A Schur complement for Rydberg atoms with blockade on a cube

The bonds ⟨ij⟩ are 1–2, 1–4, 1–5, 2–3, 2–6, 3–4, 3–7, 4–8, 5–6, 5–8, 6–7, 7–8. Each atom is 0 or 1 (excited, at energy δ), and bonded atoms are never both excited. Each allowed flip has amplitude −g. Enclose the lowest eigenvalue E₀ for
  (a) g = 1; δ = 2
  (b) g = 1; δ = −4
  (c) g = 1; δ = −1
  (d) g = 3; δ = 2

Bounds, including intermediate ones, are rounded outwards (lower ones down, upper ones up). Percentages come from the rounded numbers as printed.

(a) No off-diagonal element is positive, so by Perron–Frobenius some ground state is nonnegative and has every symmetry. Up to the site permutations (1 2 3 7 8 5)(4 6), (1 3)(5 7) and (1 6)(4 7), the amplitudes (with their weights) are ψ₁ on 00000000 (1), ψ₂ on 10000000 (8), ψ₃ on 10100000 (12), ψ₄ on 10000010 (4), ψ₅ on 10100100 (8), ψ₆ on 10100101 (2). The weight w counts the configurations that share an amplitude. H is symmetric for the squared norm Σ wψ², and ⟨H⟩ = Σ wψ(Hψ)/Σ wψ². On the amplitudes, H acts as
  (Hψ)₁ = −8ψ₂
  (Hψ)₂ = −ψ₁ + 2ψ₂ − 3ψ₃ − ψ₄
  (Hψ)₃ = −2ψ₂ + 4ψ₃ − 2ψ₅
  (Hψ)₄ = −2ψ₂ + 4ψ₄
  (Hψ)₅ = −3ψ₃ + 6ψ₅ − ψ₆
  (Hψ)₆ = −4ψ₅ + 8ψ₆

Single out ψ₁, which has the lowest diagonal entry. Call its index a, and write Hₐₖ for the coefficient of ψₖ in (Hψ)ₐ. The block Q of the other amplitudes has no positive off-diagonal element. So for any positive vector u, it exceeds the diagonal matrix of the ratios dₖ = (Qu)ₖ/uₖ by a sum of squares. Eliminating those amplitudes then proves H ≥ E, if E is below every dₖ and Σₖ HₐₖHₖₐ/(dₖ − E) ≤ Hₐₐ − E. With u = (1, …, 1) the ratios are −2, 0, 2, 2, 4, and E = −4.02 passes:
  8/(−2 + 4.02) ≤ 3.9604 ≤ 4.02.

With u = (4, 2, 2, 1, 1) the ratios are 0, −1, 0, −1, 4, and E = −2.83 passes:
  8/(0 + 2.83) ≤ 2.8269 ≤ 2.83.

For an upper bound, ψ = (28, 9, 3, 3, 1, 0) has Hψ = (−72, −22, −8, −6, −3, −4) and ⟨H⟩ = (−2016 − 1584 − 288 − 72 − 24)/(784 + 648 + 108 + 36 + 8) = −83/33 ≤ −2.5151. Second-order perturbation theory, Hₐₐ − Σₖ HₐₖHₖₐ/(Hₖₖ − Hₐₐ), gives −4, provably too low.

Hence −2.83 ≤ E₀ ≤ −2.5151, a gap of 13% of the trial energy's depth below the best unsymmetrized configuration (at 0). Numerically (uncertified) E₀ ≈ −2.5196, so the lower bound has 99% of the slack.

(b) Now
  (Hψ)₁ = −8ψ₂
  (Hψ)₂ = −ψ₁ − 4ψ₂ − 3ψ₃ − ψ₄
  (Hψ)₃ = −2ψ₂ − 8ψ₃ − 2ψ₅
  (Hψ)₄ = −2ψ₂ − 8ψ₄
  (Hψ)₅ = −3ψ₃ − 12ψ₅ − ψ₆
  (Hψ)₆ = −4ψ₅ − 16ψ₆

Single out ψ₆. With u = (1, …, 1) the ratios are −8, −9, −12, −10, −15, and E = −17.65 passes:
  4/(−15 + 17.65) ≤ 1.5095 ≤ −16 + 17.65 = 1.65.

With u = (1, 1, 1, 1, 3) the ratios are −8, −9, −16, −10, −13, and E = −17 passes:
  4/(−13 + 17) ≤ 1.0000 ≤ −16 + 17 = 1.

For an upper bound, ψ = (0, 0, 1, 0, 4, 17) has Hψ = (0, −3, −16, 0, −68, −288) and ⟨H⟩ = (−192 − 2176 − 9792)/(12 + 128 + 578) = −6080/359 ≤ −16.9359. Second-order perturbation theory gives −16 − 1 = −17, within the bounds.

Hence −17 ≤ E₀ ≤ −16.9359, a gap of 6.8% of the trial energy's depth below the best unsymmetrized configuration (at −16). Numerically E₀ ≈ −16.9445, so the lower bound has 87% of the slack.

(c) Now
  (Hψ)₁ = −8ψ₂
  (Hψ)₂ = −ψ₁ − ψ₂ − 3ψ₃ − ψ₄
  (Hψ)₃ = −2ψ₂ − 2ψ₃ − 2ψ₅
  (Hψ)₄ = −2ψ₂ − 2ψ₄
  (Hψ)₅ = −3ψ₃ − 3ψ₅ − ψ₆
  (Hψ)₆ = −4ψ₅ − 4ψ₆

Single out ψ₆. With u = (5, 4, 5, 2, 7) the ratios are −32/5, −13/2, −32/5, −6, −36/7, and E = −6.66 passes:
  4/(−36/7 + 6.66) ≤ 2.6366 ≤ −4 + 6.66 = 2.66.

For an upper bound, ψ = (7, 6, 8, 3, 12, 18) has Hψ = (−48, −40, −52, −18, −78, −120) and ⟨H⟩ = (−336 − 1920 − 4992 − 216 − 7488 − 4320)/(49 + 288 + 768 + 36 + 1152 + 648) ≤ −6.5528. Second-order perturbation theory gives −4 − 4 = −8, provably too low.

Hence −6.66 ≤ E₀ ≤ −6.5528, a gap of 4.2% of the trial energy's depth below the best unsymmetrized configuration (at −4). Numerically E₀ ≈ −6.5553, so the lower bound has 98% of the slack.

(d) Now
  (Hψ)₁ = −24ψ₂
  (Hψ)₂ = −3ψ₁ + 2ψ₂ − 9ψ₃ − 3ψ₄
  (Hψ)₃ = −6ψ₂ + 4ψ₃ − 6ψ₅
  (Hψ)₄ = −6ψ₂ + 4ψ₄
  (Hψ)₅ = −9ψ₃ + 6ψ₅ − 3ψ₆
  (Hψ)₆ = −12ψ₅ + 8ψ₆

Single out ψ₁. With u = (1, …, 1) the ratios are −10, −8, −2, −6, −4, and E = −14.87 passes:
  72/(−10 + 14.87) ≤ 14.7844 ≤ 14.87.

With u = (16, 9, 7, 6, 4) the ratios are −35/8, −32/3, −68/7, −19/2, −10, and E = −10.96 passes:
  72/(−35/8 + 10.96) ≤ 10.9340 ≤ 10.96.

For an upper bound, ψ = (20, 9, 5, 4, 3, 2) has Hψ = (−216, −99, −52, −38, −33, −20) and ⟨H⟩ = (−4320 − 7128 − 3120 − 608 − 792 − 80)/(400 + 648 + 300 + 64 + 72 + 8) = −4012/373 ≤ −10.7560. Second-order perturbation theory gives −36, provably too low.

Hence −10.96 ≤ E₀ ≤ −10.7560, a gap of 1.9% of the trial energy's depth below the best unsymmetrized configuration (at 0). Numerically E₀ ≈ −10.7629, so the lower bound has 97% of the slack.